Spectral gap of a quantum graph with ten vertices and eleven wires

The wires are AB, AC, AD, BG, BH, DE, DF, EF, EG, FI, GJ of length 1. The Hamiltonian is −d²/dx², with ψ continuous and outgoing slopes that add up to zero at each vertex, so λ₁ = 0. Bound the gap λ₂. Then enclose the next levels.

Bounds are rounded outwards (lower ones down, upper ones up). Percentages and ratios come from the printed bounds.

Cutting AC, BH, FI or GJ disconnects the graph, so rearrangement compares it only with an interval of the same length 11 (Nicaise): λ₂ ≥ π²/121 ≥ 0.0815.

From above, take ψ linear on each wire, with A = −4, B = −8, C = −5, D = 4, E = 4, F = 9, G = −4, H = −10, I = 12, J = −5.

wire | ℓ | ∫ψ′² | ∫ψ | ∫ψ²
AB | 1 | 16 | −6 | 112/3
AC | 1 | 1 | −9/2 | 61/3
AD | 1 | 64 | 0 | 16/3
BG | 1 | 16 | −6 | 112/3
BH | 1 | 4 | −9 | 244/3
DE | 1 | 0 | 4 | 16
DF | 1 | 25 | 13/2 | 133/3
EF | 1 | 25 | 13/2 | 133/3
EG | 1 | 64 | 0 | 16/3
FI | 1 | 9 | 21/2 | 111
GJ | 1 | 1 | −9/2 | 61/3
all | 11 | 225 | −5/2 | 423

With its mean removed, λ₂ ≤ 225/(423 − (−5/2)²/11) = 9900/18587 ≤ 0.5327.

On all such functions, ∫ψ′² − 0.51∫ψ² has the diagonal (2.49, 2.49, 0.83, 2.49, 2.49, 2.49, 2.49, 0.83, 0.83, 0.83) and the off-diagonals −1.085 for ℓ = 1. Of its pivots 2.49, 2.02, 0.246, 0.524, 0.245, −45.1, 3.55, 0.573, 0.134, 0.212, one is negative, so these functions' gap exceeds 0.51. The rest of a general ψ vanishes at the vertices, adds its energy without a cross term, and costs at least π². By Cauchy–Schwarz, 1/λ₂ ≤ 1/0.51 + 1/π², so λ₂ ≥ 0.4849. Dividing the wires into equal elements, the same two arguments give:

length | nodes | lower | upper | width/upper | time
1 | 10 | 0.504 | 0.532 | 5.3% | 2 ms
1/2 | 21 | 0.5086 | 0.5153 | 1.3% | 2 ms
1/4 | 43 | 0.5095 | 0.5112 | 0.33% | 3 ms
1/8 | 87 | 0.50973 | 0.51015 | 0.082% | 5 ms

On a wire of length ℓ, a solution of energy k² is fixed by its end values, which allows an exact count. The number of levels below k² is Σ⌊kℓ/π⌋ plus the number of negative Gaussian pivots of the vertex matrix with diagonal Σ cot kℓ and off-diagonals −1/sin kℓ.

Here every kℓ is below π, so only the pivots count.

k | pivots, A to J | count
0.71401 | 3.46, 2.79, 0.318, 0.426, −2.01, 22.4, 4.62, 0.749, 0.100, 2.0×10⁻⁵ | 1
0.71402 | 3.46, 2.79, 0.318, 0.426, −2.01, 22.3, 4.62, 0.749, 0.100, −0.00037 | 2

The count alone gives 0.509810 ≤ λ₂ ≤ 0.509825, and its lower bound is 6.3 times the first one.

The same count encloses the next levels, here beside Friedlander's lower bound (nπ/22)² and the levels ((n − 1)π/11)² of an interval, which are no bound in general.

n | Friedlander | interval | lower | upper
3 | 0.183 | 0.326 | 0.7738 | 0.7739
4 | 0.326 | 0.734 | 1.310 | 1.311
5 | 0.509 | 1.31 | 1.992 | 1.993
6 | 0.734 | 2.04 | 3.279 | 3.280
7 | 0.999 | 2.94 | 3.935 | 3.936
8 | 1.30 | 4.00 | 5.397 | 5.399
9 | 1.65 | 5.22 | 5.727 | 5.729
10 | 2.03 | 6.61 | 7.357 | 7.358
11 | 2.46 | 8.16 | 9.869 | 9.870
12 | 2.93 | 9.87 | 12.74 | 12.76